Necessary and sufficient conditions for the well (1 + 5r)/(1 + r)⁸ to bind

In the continuum in three dimensions, H = −∇² − g v(r) (ħ = 1, mass ½), with v(r) = (1 + 5r)/(1 + r)⁸. For angular momenta ℓ = 0, 1, 2, 3, 4, 6 and 12, bound the coupling at which the first bound state appears.

Bounds and their coefficients are rounded outwards (lower bounds down, sufficient couplings up). The table of lower bounds and the errors come from the printed numbers.

With t = ln r and λ = ℓ + ½, a sector binds exactly when some w(t), which stands for √r times the radial function, has ∫(w′² + λ²w²) dt < g∫q w² dt, where q = r²v. Hölder's inequality and the sharp Sobolev inequality on the line then require g^p I(p) ≥ C(2λ)^(2p−1), with I(p) = ∫q^p dt and C = p^p Γ(p)²/((p − 1)^(p−1) Γ(2p)) (Glaser–Martin–Grosse–Thirring). p = 1 is Bargmann's condition. Below, y = 1 + r.

I(1) = ∫₁^∞ [5/y⁶ − 9/y⁷ + 4/y⁸] dy = 1 − 3/2 + 4/7 = 1/14 ≈ 0.0714286, so g ≥ 28λ
I(5/4) = ∫ r^(3/2) (1 + 5r)^(5/4)/(1 + r)¹⁰ dr ≈ 0.0271861, so g ≥ 46.119λ^(6/5)
I(3/2) = ∫ r²(1 + 5r)^(3/2)/(1 + r)¹² dr ≈ 0.0105965, so g ≥ 52.934λ^(4/3)
I(2) = ∫₁^∞ [25/y¹¹ − 115/y¹² + 211/y¹³ − 193/y¹⁴ + 88/y¹⁵ − 16/y¹⁶] dy = 5/2 − 115/11 + 211/12 − 193/13 + 44/7 − 16/15 = 101/60060 ≈ 0.00168165, so g ≥ 56.315λ^(3/2)
I(3) = ∫₁^∞ [125/y¹⁶ − 925/y¹⁷ + 2990/y¹⁸ − 5514/y¹⁹ + 6345/y²⁰ − 4665/y²¹ + 2140/y²² − 560/y²³ + 64/y²⁴] dy = 25/3 − 925/16 + 2990/17 − 919/3 + 6345/19 − 933/4 + 2140/21 − 280/11 + 64/23 = 1277/27457584 ≈ 0.0000465081, so g ≥ 53.695λ^(5/3)
I(4) = ∫₁^∞ [625/y²¹ − 6375/y²² + 29525/y²³ − 81955/y²⁴ + 151491/y²⁵ − 195797/y²⁶ + 180551/y²⁷ − 118785/y²⁸ + 54640/y²⁹ − 16736/y³⁰ + 3072/y³¹ − 256/y³²] dy = 51047/37255818600 ≈ 1.37018×10⁻⁶, so g ≥ 50.152λ^(7/4)
I(6) ≈ 1.30029×10⁻⁹, so g ≥ 45.160λ^(11/6)
p → ∞ is Hardy's bound. q peaks at r ≈ 0.515, where dq/dr = −r(−2 − 9r + 25r²)/(1 + r)⁹ vanishes, and q ≤ 0.034166 gives g ≥ 29.268λ².

The resulting lower bounds on g are:
ℓ | p = 1 | 5/4 | 3/2 | 2 | 3 | 4 | 6 | ∞
0 | 14.0 | 20.07 | 21.006 | 19.9 | 16.9 | 14.9 | 12.6 | 7.31
1 | 42.0 | 75.0 | 90.8 | 103.4 | 105.54 | 101.9 | 94.9 | 65.8
2 | 70.0 | 138 | 179 | 222 | 247.2 | 249.27 | 242.2 | 182
3 | 98.0 | 207 | 281 | 368 | 433 | 449.1 | 448.9 | 358
4 | 126 | 280 | 393 | 537 | 658 | 697 | 711.72 | 592
6 | 182 | 435 | 642 | 933 | 1215 | 1327 | 1396 | 1236
12 | 350 | 955 | 1535 | 2488 | 3615 | 4167 | 4631 | 4573

As v never rises, the s wave also needs √g ∫√v dr ≥ π/2 (Calogero–Cohn), and ∫√v dr ≈ 0.574454 gives g ≥ 7.4. Martin's s-wave condition is g² ∫v dr ∫r²v dr ≥ 1. Here ∫v dr = 5/6 − 4/7 = 11/42 ≈ 0.261905 and ∫r²v dr = 5/4 − 14/5 + 13/6 − 4/7 = 19/420 ≈ 0.0452381, so g ≥ 9.1.

Any trial w gives a sufficient coupling, the left side's integral over the right's. Calogero's has a kink at r = R, and the Sobolev optimizers are smooth.
ℓ = 0: √min(r/R, R/r) with R = 0.49 gives 1/0.040423, or 24.8. √sech(ln(r/0.47)) gives (3π/8)/0.0559723, or 21.0479.
ℓ = 1: min(r/R, R/r)^(3/2) with R = 0.51 gives 3/0.020020, or 150. sech²(3 ln(r/0.49)/4) gives (24/5)/0.0449629, or 106.76.
ℓ = 2: min(r/R, R/r)^(5/2) with R = 0.51 gives 5/0.012932, or 387. sech³(5 ln(r/0.5)/6) gives (64/7)/0.0365790, or 249.95.
ℓ = 3: min(r/R, R/r)^(7/2) with R = 0.51 gives 7/0.0094729, or 739. sech³(7 ln(r/0.5)/6) gives (64/5)/0.0282378, or 453.3.
ℓ = 4: min(r/R, R/r)^(9/2) with R = 0.51 gives 9/0.0074515, or 1208. sech⁵(9 ln(r/0.5)/10) gives (1536/77)/0.02801813, or 711.970.
ℓ = 6: min(r/R, R/r)^(13/2) with R = 0.51 gives 13/0.0052079, or 2497. sech⁸(13 ln(r/0.51)/16) gives (32768/935)/0.0248707, or 1409.13.
ℓ = 12: min(r/R, R/r)^(25/2) with R = 0.51 gives 25/0.0027261, or 9171. sech⁸(25 ln(r/0.51)/16) gives (163840/2431)/0.01362637, or 4947.

A validated node count gives the true thresholds, and relative errors are measured from the middle of its interval. The table has them for the better upper bound and for the best finite p above. Its last columns share out the latter's loss, unless that is negligible, between the two inequalities, in the true state (uncertified).
ℓ | between | upper bound's error | p | its error | Hölder's share | Sobolev's
0 | 21.04019 and 21.04020 | 0.037% | 3/2 | 0.16% | 83% | 17%
1 | 106.248 and 106.249 | 0.48% | 3 | 0.67% | 61% | 39%
2 | 249.670 and 249.671 | 0.11% | 4 | 0.16% | 62% | 38%
3 | 451.52 and 451.53 | 0.39% | 4 | 0.54% | 55% | 45%
4 | 711.8765 and 711.8766 | 0.013% | 6 | 0.022% | 70% | 30%
6 | 1408.134 and 1408.135 | 0.071% | 6 | 0.86% | 53% | 47%
12 | 4901.6 and 4901.7 | 0.93% | 6 | 5.5% | 52% | 48%